Rydberg blockade on a 7×3 array, at detuning Δ = 1

21 atoms sit on a square grid of spacing 1:
  1  2  3
  4  5  6
  7  8  9
 10 11 12
 13 14 15
 16 17 18
 19 20 21
A radius of 2.1 blockades 78 pairs. No such pair may be doubly excited. In units of half the Rabi frequency, H = −Σ σˣᵢ − Δk on the allowed configurations, where k counts excited atoms and Δ = 1. Bound the lowest energy E₀.

Bounds, including those on Hψ/ψ, ⟨k⟩ and the cliques' levels, are rounded outwards (lower ones down, upper ones up). Widths come from the printed bounds.

Keeping the blockade only inside the cliques {1,3}, {2,4,5,6,8}, {7,10,11,13}, {9,12,15}, {14,16,17,18,20}, {19,21} enlarges the space, which can only lower the energy. Each clique is then a superatom whose drive grows as √size, with lowest level −(1 + √(1 + 4×5))/2 > −2.792, −(1 + √(1 + 4×4))/2 > −2.562, −(1 + √(1 + 4×3))/2 > −2.303 and −(1 + √(1 + 4×2))/2 = −2, so E₀ ≥ −2×2.792 − 2.562 − 2.303 − 2×2 = −14.449.

Off-diagonal elements are ≤ 0, so E₀ ≥ min Hψ/ψ for any ψ > 0 (Barta). The N(k) configurations with k excitations leave at most F(k) atoms free to be excited. Take ψ = 0.62ᵏ. Then Hψ/ψ (last column) is lowest for an excited set that leaves the most free:
k | N | such a set | its free atoms | F | −k/0.62 − k − 0.62F ≥
0 | 1 | {} | {1…21} | 21 | −13.02
1 | 21 | {1} | {6,8…21} | 15 | −11.92
2 | 132 | {1,6} | {10,11,13…21} | 11 | −12.05
3 | 275 | {1,6,10} | {15,17…21} | 6 | −11.56
4 | 162 | {1,6,10,15} | {19,20} | 2 | −11.7
5 | 14 | {1,6,10,15,19} | {} | 0 | −13.07
So this ψ gives E₀ ≥ −13.07. From above, ψ = 0.55ᵏ weights the rows by N×0.3025ᵏ ≈ 1, 6.35, 12.1, 7.61, 1.36, 0.0355. The unrounded weights give ⟨k⟩ ≥ 2.073, so E₀ ≤ −(1 + 2/0.55)⟨k⟩ ≤ −9.61.

Now let ψ be any function of k. Barta gives E₀ ≥ −11.84 if every ratio r(k) = ψ(k+1)/ψ(k) has F(k)r(k) ≤ 11.84 − k − k/r(k−1). Rounding each down:
  r(0) = 11.84/21 → 0.563
  r(1) = (11.84 − 1 − 1/0.563)/15 → 0.604
  r(2) = (11.84 − 2 − 2/0.604)/11 → 0.593
  r(3) = (11.84 − 3 − 3/0.593)/6 → 0.63
  r(4) = (11.84 − 4 − 4/0.63)/2 → 0.745
and finally 11.84 − 5 − 5/0.745 ≈ 0.13 ≥ 0. This is a tridiagonal eigenproblem with squared off-diagonals (k+1)F(k) = 21, 30, 33, 24, 10. Rayleigh's upper bound replaces F(k) by its mean (k+1)N(k+1)/N(k), giving 21, 2²×132/21 ≈ 25.1, 3²×275/132 ≈ 18.8, 4²×162/275 ≈ 9.43, 5²×14/162 ≈ 2.16.

Or each excited atom brings its own factor:
atoms | neighbours | factor | true occupation ≈
1, 3, 19, 21 | 1: {2,3,4,5,7} | 0.71 | 0.21
2, 20 | 2: {1,3,4,5,6,8} | 0.71 | 0.10
4, 6, 16, 18 | 4: {1,2,5,6,7,8,10} | 0.68 | 0.14
7, 9, 13, 15 | 7: {1,4,5,8,9,10,11,13} | 0.56 | 0.10
10, 12 | 10: {4,7,8,11,12,13,14,16} | 0.75 | 0.13
5, 17 | 5: {1,2,3,4,6,7,8,9,11} | 0.26 | 0.02
8, 14 | 8: {2,4,5,6,7,9,10,11,12,14} | 0.27 | 0.04
11 | 11: {5,7,8,9,10,12,13,14,15,17} | 0.61 | 0.08
Of the 605 configurations, none is worse than the first of these three:
  {2,9,10,18,19} excited, none free: −5 − 2/0.71 − 1/0.56 − 1/0.75 − 1/0.68 ≥ −12.407
  {1,6,10,15,19} excited, none free: −5 − 2/0.71 − 1/0.68 − 1/0.75 − 1/0.56 ≥ −12.407
  {3,4,11,18,19} excited, none free: −5 − 2/0.71 − 2/0.68 − 1/0.61 ≥ −12.398
So E₀ ≥ −12.407, against −13.07 with one factor.

Barta's and Rayleigh's bounds, each optimized separately, with parameters counted after symmetry and widths relative to the 4.9543 that driving provably gains below −5:
  ψ(k), from the two tridiagonal eigenvalues (5 parameters): [−11.8314, −9.6903], 43%
  a factor per excited atom (8 parameters): [−12.3952, −9.7946], 52%
  × a function of k (12 parameters): [−11.2432, −9.8497], 28%
  × a factor per free atom (20 parameters): [−10.2819, −9.9378], 6.9%
  × pair factors at distance 2 in the blockade graph (41 parameters): [−10.1053, −9.9437], 3.3%
  eigenvector (all 605 configurations): [−9.9544, −9.9543]

Eigenvectors also give E₀ ≥ −9.3757 at Δ = 0.75 and −10.5924 at 1.25. By concavity in Δ, the ground state's ⟨k⟩ lies between 4(9.9543 − 9.3757) = 2.3144 and 4(10.5924 − 9.9543) = 2.5524.